The lowest Pᵉ level of three bosons on a centre of charge 18: Temple's bound with correlated Gaussians

Three identical spinless bosons of unit mass and charge −1 move around a fixed charge Z = 18. In the continuum and in atomic units, H = Σᵢ(pᵢ²/2 − 18/rᵢ) + Σᵢ<ⱼ 1/rᵢⱼ. The sector Pᵉ has L = 1 and even parity, with multiplets at E₁ ≤ E₂ ≤ …. Enclose E₁.

Bounds and ranges are rounded outwards (lower ends down, upper ends up), with c and η rounded up, and ρ − U down. The tables' gaps and shares come from the printed numbers.

Without repulsion Pᵉ begins with 1s2p3p at −220.5; 1s2p4p at −212.625. With hydrogenic orbitals of charge ζ, the repulsion in 1s2p3p Pᵉ is, in Slater integrals, F⁰(1s,2p) + G¹(1s,2p)/3 + F⁰(1s,3p) + G¹(1s,3p)/3 + F⁰(2p,3p) − F²(2p,3p)/5 − G⁰(2p,3p) + G²(2p,3p)/5 ≈ (59/243 + 112/6561 + 1783/16384 + 297/65536 + 0.09394 − 2022/390625 − 0.009909 + 0.002265)ζ ≤ 0.4544ζ. So E₁ ≤ (49/72)(ζ² − 36ζ) + 0.4544ζ, or −212.396 at ζ = 17.67. Temple's inequality needs a proved ρ ≤ E₂ above the trial energy U, and −212.625 falls 0.23 short of this one. Bazley's inequality 1/r₁₂ ≥ P(P r₁₂ P)⁻¹P gives solvable Hamiltonians below H, where P projects on pairs from a set of hydrogenic and compact Slater-type orbitals. All omitted orbitals of each l are lowered to the first of them (marked ≥) and feel no repulsion, so the lowest state that uses one is infinitely degenerate, and caps every bound.
orbitals | states | cap (core + omitted orbitals) | E₁ ≥ | E₂ ≥
no repulsion | – | – | −220.5 | −212.625
1s, 2p–4p | 3 | P° + ≥5p at −205.24 | −213.83 | −207.23
1s, 2p–4p + 5 compact | 55 | P° + ≥5p at −204.63 | −212.93 | −206.45
1s, 2p–5p + 14 compact | 504 | P° + ≥6p at −202.57 | −212.77 | −206.26
1s, 2p–6p, 3d + 25 compact | 2627 | P° + ≥7p at −201.35 | −212.72 | −206.21
We take ρ = −206.21.

Let ψ be a normalized sum of Gaussians exp(−Σ aᵢⱼ rᵢ·rⱼ) times one component of u × v, with u and v linear in the rᵢ, projected on Pᵉ. Put U = ⟨H⟩, R = (H − U)ψ and σ = ‖R‖. No spectrum lies between E₁ and ρ, so ⟨(H − E₁)(H − ρ)⟩ ≥ 0, which is Temple's E₁ ≥ U − σ²/(ρ − U). Gaussians lack cusps, so it can pay to discount R at high momenta. Inserting a weight 1/(H + c) > 0 replaces σ² by (ρ + c)⟨R,(H + c)⁻¹R⟩. Split H into kinetic and potential energy, T + V. In this sector H ≥ −212.72, so a dilation gives 0.85T + V ≥ −212.72/0.85. Hence H + c ≥ 0.15(T + 40) for c = 256.3 ≥ 0.15 × 40 + 212.72/0.85. As (ρ + c)/0.15 ≤ 334, the weighted bound is E₁ ≥ U − 334η/(ρ − U), for any η ≥ ⟨R,(T + 40)⁻¹R⟩. In ball arithmetic, with gaps relative to a binding energy of about 14.7:
Gaussians | U | ρ − U | σ² | Temple | η | weighted | its gap | seconds
1 | −187.07 | not positive | 30000 | no bound | 22.8 | no bound | – | 0.05
5 | −211.75 | 5.54 | 14200 | −2775 | 0.746 | −256.8 | 306% | 0.3
20 | −212.619 | 6.40 | 3560 | −769 | 0.0213 | −213.74 | 7.6% | 2.2
60 | −212.64135 | 6.43 | 764 | −332 | 4.32×10⁻⁴ | −212.6638 | 0.15% | 6.3
150 | −212.641726 | 6.43 | 191 | −242.4 | 2.24×10⁻⁵ | −212.64289 | 0.0079% | 20
350 | −212.641735 | 6.43 | 70.1 | −223.6 | 1.32×10⁻⁵ | −212.642421 | 0.0047% | 70

To get η, use 1/(T + 40) ≤ 2.61 Σ t·exp(−tT) over t = 0.01, 0.001, …. For three of the bases, here is ⟨R,exp(−tT)R⟩ with its rounded share of the sum. At all smaller t it's replaced by σ².
t | five Gaussians | 60 Gaussians | 350 Gaussians
0.01 | 6.68 (23%) | 0.00254 (15%) | 6.17×10⁻⁵ (12%)
0.001 | 101 (35%) | 0.0446 (27%) | 0.00187 (37%)
10⁻⁴ | 632 (22%) | 0.406 (25%) | 0.0154 (31%)
10⁻⁵ | 3880 (14%) | 2.49 (15%) | 0.0645 (13%)
10⁻⁶ | – | 14.0 (8.5%) | 0.217 (4.3%)
10⁻⁷ | – | 74.1 (4.5%) | 0.568 (1.1%)
10⁻⁸ | – | – | 1.55 (0.31%)
the rest | 14200 (5.5%) | 764 (5.1%) | 70.1 (1.5%)

The last bound loses 334 × 1.32×10⁻⁵/6.43 = 6.86×10⁻⁴, where Temple's loses 70.1/6.43 = 10.9. Down the ladder the residual's effective kinetic energy σ²/η runs 1300, 19000, 170000, 1.8×10⁶, 8.5×10⁶, 5.3×10⁶, against ⟨T⟩ ≈ 213. The earlier U lie 1.1, 1.2, 1.1, 0.89 and 0.40 times their η above the last U, whereas the bound has to allow for an error of 51.9η. The weighted bound first beats the comparison's −212.72 at 60 Gaussians. Choosing the share of T and c afresh, the last gap would be 1.4% with ρ = −212.625, 0.0054% with ρ = −207.23, 0.0048% with ρ = −206.45, 0.0047% with ρ = −206.26 and 0.0046% if ρ reached −206.14, a separate upper bound on E₂.

Thus −212.642421 ≤ E₁ ≤ −212.641735, with the lower bound from the weighted column at 350 Gaussians. A core with L = 0 and even parity can't couple with a free boson to Pᵉ. The Pᵉ continuum starts at the lowest P° level of two bosons, which a separate calculation puts in [−197.97806, −197.97791]. So E₁ is bound by 14.66367 to 14.66452. By Eckart, at most (U − E₁)/(ρ − E₁) ≤ 6.86×10⁻⁴/6.43 ≤ 1.1×10⁻⁴ of ψ's weight is in other levels. Uncertified, ψ has ⟨rᵢ⟩ = 0.3801, ⟨rᵢⱼ⟩ = 0.6348, ⟨1/rᵢ⟩ = 8.0152 and ⟨1/rᵢⱼ⟩ = 2.513, so ⟨V⟩ = −54 × 8.0152 + 3 × 2.513 ≈ −425.3.

The same method at other charges:
Z | ρ without repulsion | ρ with Bazley's | Gaussians | U | η | weighted
4 | −10.5 | −9.260 | 350 | −9.38527180 | 6.53×10⁻⁷ | −9.3853549
6 | −23.625 | −21.646 | 350 | −22.0904418 | 1.46×10⁻⁶ | −22.090551
10 | −65.625 | −62.17 | 350 | −63.8307377 | 4.87×10⁻⁶ | −63.831005